Bounds on the spin states of a dimer of σ-, π- and δ-bonded ions with six electrons

The cluster has eight orbitals and six electrons, with model parameters in eV:
- ions A and B: orbitals σ, π, π′ and δ at ε = 0, with σ raised by 1; U = 1.5, J = 0.3
Each atom has Σ εᵢnᵢ + U Σ nᵢ↑nᵢ↓, plus Kanamori's (U − 5J/2)nᵢnⱼ − 2J Sᵢ·Sⱼ + J(c†ᵢ↑c†ᵢ↓cⱼ↓cⱼ↑ + h.c.) for each pair of its orbitals. The hopping −t Σσ (c†ᵢσ cⱼσ + h.c.) has t = 1.2 for A(σ)–B(σ); t = 0.6 for A(π)–B(π) and A(π′)–B(π′); t = 0.15 for A(δ)–B(δ).

E(S) is this finite model's lowest energy with total spin S, measured from 3.6 eV, the rounded minimum without hopping. Which spin is lowest, and how much of the Hilbert space does a proof need?

Bounds are rounded outwards (lower ones down, upper ones up, after a tiny safety margin that can shift even round values). Unless stated otherwise, differences and percentages come from the printed numbers.

Write n(s) for an atom with n electrons and spin s. The atomic multiplets used below are
- A and B: 2(1) at 0.6 and 1.6; 2(0) at 1.2; 3(3/2) at 1.8 and 2.8; 3(1/2) at 2.7, 3.2 and 3.7; 4(2) at 4.6; 4(1) at 5.056, 5.8, 6.4 and 7.144; 4(0) at 5.656 and 7.744

Sort the states of spin S into classes by the multiplet on each atom, merging classes that differ by a symmetry of the bond pattern. If a state's parts have lengths xₖ, then ⟨H⟩ ≥ Σ fₖxₖ² − 2Σ τₖₗxₖxₗ, where fₖ is class k's atomic energy and τₖₗ, for l < k, is the norm of the hopping between two classes. So this comparison matrix's lowest eigenvalue bounds E(S) from below. H also conserves the parity of the electron count in each of {A(σ), B(σ)}, {A(π), B(π)}, {A(π′), B(π′)} and {A(δ), B(δ)}, so each parity sector can have its own matrix, and E(S) is at least the least of their bounds. Numerically a lowest state lies in (even, even, even, even) for S = 0 and (odd, odd, even, even) for S = 3. There the matrix has 37 classes for S = 0 and two classes for S = 3, of which the table lists the main ones.

class | A B | f | τ to earlier rows, S = 0 | τ to earlier rows, S = 3 | x² at the bound, S = 0 | true weight
1 | 3(3/2) 3(3/2) | 0 | – | no such state | 0.161 | 0.610
2 | 3(3/2) 3(3/2) | 1 | no such state | – | – | –
3 | 4(2) 2(1) | 1.6 | no such state | 1.80 to 2 | – | –
4 | 3(1/2) 3(1/2) | 1.8 | – | no such state | 0.059 | 0.064
5 | 3(3/2) 3(3/2) | 2 | – | no such state | 0.081 | 0.003
6 | 4(1) 2(1) | 2.056 | 1.39 to 1, 1.08 to 4, 0.285 to 5 | no such state | 0.181 | 0.281
7 | 3(1/2) 3(1/2) | 2.3 | 1.04 to 6 | no such state | 0.061 | <10⁻⁵
8 | 3(1/2) 3(1/2) | 2.8 | 0.789 to 6 | no such state | 0.035 | 0.017
9 | 4(0) 2(0) | 3.256 | 1.46 to 4, 1.03 to 7, 0.619 to 8 | no such state | 0.041 | 0.011
10 | 3(1/2) 3(1/2) | 3.8 | 0.201 to 6, 0.349 to 9 | no such state | 0.073 | 0.0008
11 | 4(1) 2(1) | 3.8 | 0.995 to 5, 0.337 to 7, 0.925 to 10 | no such state | 0.039 | 0.0001
12 | 4(1) 2(1) | 4.144 | 0.204 to 1, 0.158 to 4, 1.94 to 5, 0.169 to 7, 0.140 to 8, 1.37 to 10 | no such state | 0.067 | 0.0003
13 | 4(1) 2(1) | 4.4 | 1.07 to 5, 0.464 to 8, 0.793 to 10 | no such state | 0.038 | 0.0009
14 | 4(0) 2(0) | 5.344 | 0.215 to 4, 0.168 to 7, 0.110 to 8, 2.37 to 10 | no such state | 0.025 | 0.00003
the rest | … | … | … | … | 0.139 | 0.012

With their entries unrounded, the whole matrices' lowest eigenvalues are at least −1.610 and −0.525. Next, keep all states below a cut in f. Alone they give an upper bound. Keeping their coupling to the rest, whose own block is replaced by floors from its comparison matrix, gives a lower bound. For S = 0 the cuts keep 1, 214, 911 and 1158 of 1176 states. The last row is a verified diagonalization, and the others took 20 s in all.

method | E(0) | E(1) | E(2) | E(3)
classes by charge alone | ≥ −3.370 | ≥ −3.198 | ≥ −2.621 | ≥ −1.170
classes by multiplet | ≥ −1.638 | ≥ −2.647 | ≥ −1.871 | ≥ −0.525
classes by multiplet and parity | ≥ −1.610 | ≥ −2.280 | ≥ −1.623 | ≥ −0.525
cut at 1 eV | [−1.610, 0.001] | [−2.280, 0.001] | [−1.623, 0.001] | [−0.525, 0.001]
cut at 3 eV | [−1.610, −0.849] | [−1.871, −0.757] | [−0.804, −0.475] | [−0.525, −0.524]
cut at 6 eV | [−0.947, −0.944] | [−0.878, −0.813] | [−0.797, −0.796] | [−0.525, −0.524]
cut at 10 eV | [−0.946, −0.945] | [−0.875, −0.868] | [−0.797, −0.796] | [−0.525, −0.524]
all states | [−0.9454, −0.9453] | [−0.8750, −0.8749] | [−0.7961, −0.7960] | [−0.5249, −0.5248]

For S = 0 the multiplet bound in the sector shown misses the last row's upper end by 0.6647 eV, or 70% of |E(0)|, which measures the gain from hopping. Making the true state's couplings between classes all negative accounts for 2% of the unrounded slack; that part is interference around loops of classes. The ground state is a singlet, and the triplet is 70.3 to 70.5 meV higher. Given its upper bound, the rows down to the cut at 6 eV already exclude the other spins shown. Comparing the bounds by multiplet and parity with each other would wrongly favour S = 1. Successive intervals from S = 0 are in the ratio 1 : 1.12 : 3.85, where a Heisenberg coupling gives 1 : 2 : 3 and pure double exchange gives equal ones.

With every hopping scaled, the bound by multiplet and parity and a numerical eigenvector give these brackets.

factor | E(0) | E(1) | E(2) | E(3) | width/|E(0)|
0.25 | [−0.0611, −0.0597] | [−0.0512, −0.0497] | [−0.0309, −0.0297] | [−0.00001, 0.00001] | 2.3%
0.5 | [−0.267, −0.240] | [−0.229, −0.200] | [−0.135, −0.118] | [−0.00001, 0.00001] | 11%
1.5 | [−4.110, −2.679] | [−4.892, −2.535] | [−3.483, −2.159] | [−1.41662, −1.41661] | 53%
2 | [−6.828, −4.949] | [−7.568, −4.422] | [−5.375, −3.710] | [−2.31248, −2.31247] | 38%